Model of an ion on its first red and second blue sidebands: bounds on ⟨σz⟩

A doublet (σz = ±1, σ₊ = σ₋† = |↑⟩⟨↓|) couples to an untruncated oscillator a. In units of a's quantum,
H = a†a + 2.5σz + 0.4(aσ₊ + a†σ₋) + 0.1(a†²σ₊ + a²σ₋).
Enclose ⟨σz⟩ in the lowest of the states that H connects to |0,↓⟩ (no quanta).

Bounds, which may include a small safety margin, are rounded outwards (lower ones down, upper ones up), and pivots are rounded down. Widths come from the printed numbers.

aσ₊ annihilates |0,↓⟩, and a†²σ₊ and a†σ₋ alternately generate |0,↓⟩, |2,↑⟩, |3,↓⟩, |5,↑⟩, |6,↓⟩, …. In this chain d(n) = ⟨n|H|n⟩ and β(n) = ⟨n−1|H|n⟩², counting sites from 0.
|3j,↓⟩: d(2j) = 3j − 2.5, β(2j) = 0.16(3j).
|3j+2,↑⟩: d(2j+1) = (3j+2) + 2.5 = 3j + 4.5, β(2j+1) = 0.01(3j+2)(3j+1).
Thus d = −2.5, 4.5, 0.5, 7.5, 3.5, 10.5, 6.5, 13.5, … and β = 0, 0.02, 0.48, 0.2, 0.96, 0.56, 1.44, 1.1, ….

The lowest state is a trial state for H + εσz, whose lowest level therefore obeys E(ε) ≤ E(0) + ε⟨σz⟩. So E(0) is needed from above, and E(±ε) from below. The state ψ = (50, −1) has Σψ² = 2501 and Σdψ² = −6250 + 4.5 = −6245.5, and the links subtract 2(50√0.02) ≥ 14.14, so ⟨H⟩ ≤ (−6245.5 − 14.14)/2501 ≤ −2.5028. Its own value of σz, (−2500 + 1)/2501 ≈ −0.999, is no bound.

For ε = 0.05, d(2j) = 3j − 2.55 and d(2j+1) = 3j + 4.55. For any weight q > 0, a link can lower the energy by at most qψ(n)² + (β/q)ψ(n−1)², by a completed square. So H ≥ diag R, with R(n) = d(n) − q(n) − β(n+1)/q(n+1) and q(0) = 0. The weights q(2j) = 0.8(3j) and q(2j+1) = 0.8(3j+2) give
R(2j) = 3j − 2.55 − 0.8(3j) − 0.0125(3j+1) = 0.5625j − 2.5625,
R(2j+1) = 3j + 4.55 − 0.8(3j+2) − 0.2 = 0.6j + 2.75.
Beyond site 3, R(n) ≥ R(4) = −1.4375 ≥ x = −2.553, so there the pivots of H − x, eliminated inwards by p(n) = d(n) − x − β(n+1)/p(n+1), are at least q(n). From q(4) = 4.8, rounding down:
p(3): 10.103 − 0.96/4.8 → 9.903
p(2): 3.003 − 0.2/9.903 → 2.9828
p(1): 7.103 − 0.48/2.9828 → 6.942
p(0): 0.003 − 0.02/6.942 → 0.0001
All are positive, so E(0.05) ≥ −2.553.

For ε = −0.05, d(2j) = 3j − 2.45 and d(2j+1) = 3j + 4.45. The same q gives R(2j) = 0.5625j − 2.4625 and R(2j+1) = 0.6j + 2.65. Beyond site 3, R(n) ≥ R(4) = −1.3375 ≥ x = −2.4531, and from q(4) = 4.8:
p(3): 9.9031 − 0.96/4.8 → 9.7031
p(2): 3.0031 − 0.2/9.7031 → 2.9824
p(1): 6.9031 − 0.48/2.9824 → 6.7421
p(0): 0.0031 − 0.02/6.7421 → 0.0001
So E(−0.05) ≥ −2.4531.

Hence ⟨σz⟩ ≥ (−2.553 + 2.5028)/0.05 = −1.004 (which is trivial) and ⟨σz⟩ ≤ (−2.5028 + 2.4531)/0.05 = −0.994. With more digits in the energies:
last site kept | ε | lower | upper | width/range of σz
1 | ±0.1 | −1.0001 | −0.9982 | 9.5e-4
1 | ±0.01 | −1.008 | −0.990 | 0.0090
1 | ±0.001 | −1.09 | −0.91 | 0.090
3 | ±0.1 | −0.999171 | −0.999120 | 2.6e-5
3 | ±0.01 | −0.9991493 | −0.9991423 | 3.5e-6
3 | ±0.001 | −0.999156 | −0.999136 | 1.0e-5
5 | ±0.1 | −0.999171 | −0.999120 | 2.6e-5
5 | ±0.01 | −0.9991484 | −0.9991433 | 2.6e-6
5 | ±0.001 | −0.99914620 | −0.99914550 | 3.5e-7

The curvature −E″(0) ≈ 5.0e-4 adds about 5.0e-4|ε| to the width at small ε, while errors in the energies are divided by |ε|. From the row with last site 5 and ε = ±0.001, −0.99914620 ≤ ⟨σz⟩ ≤ −0.99914550.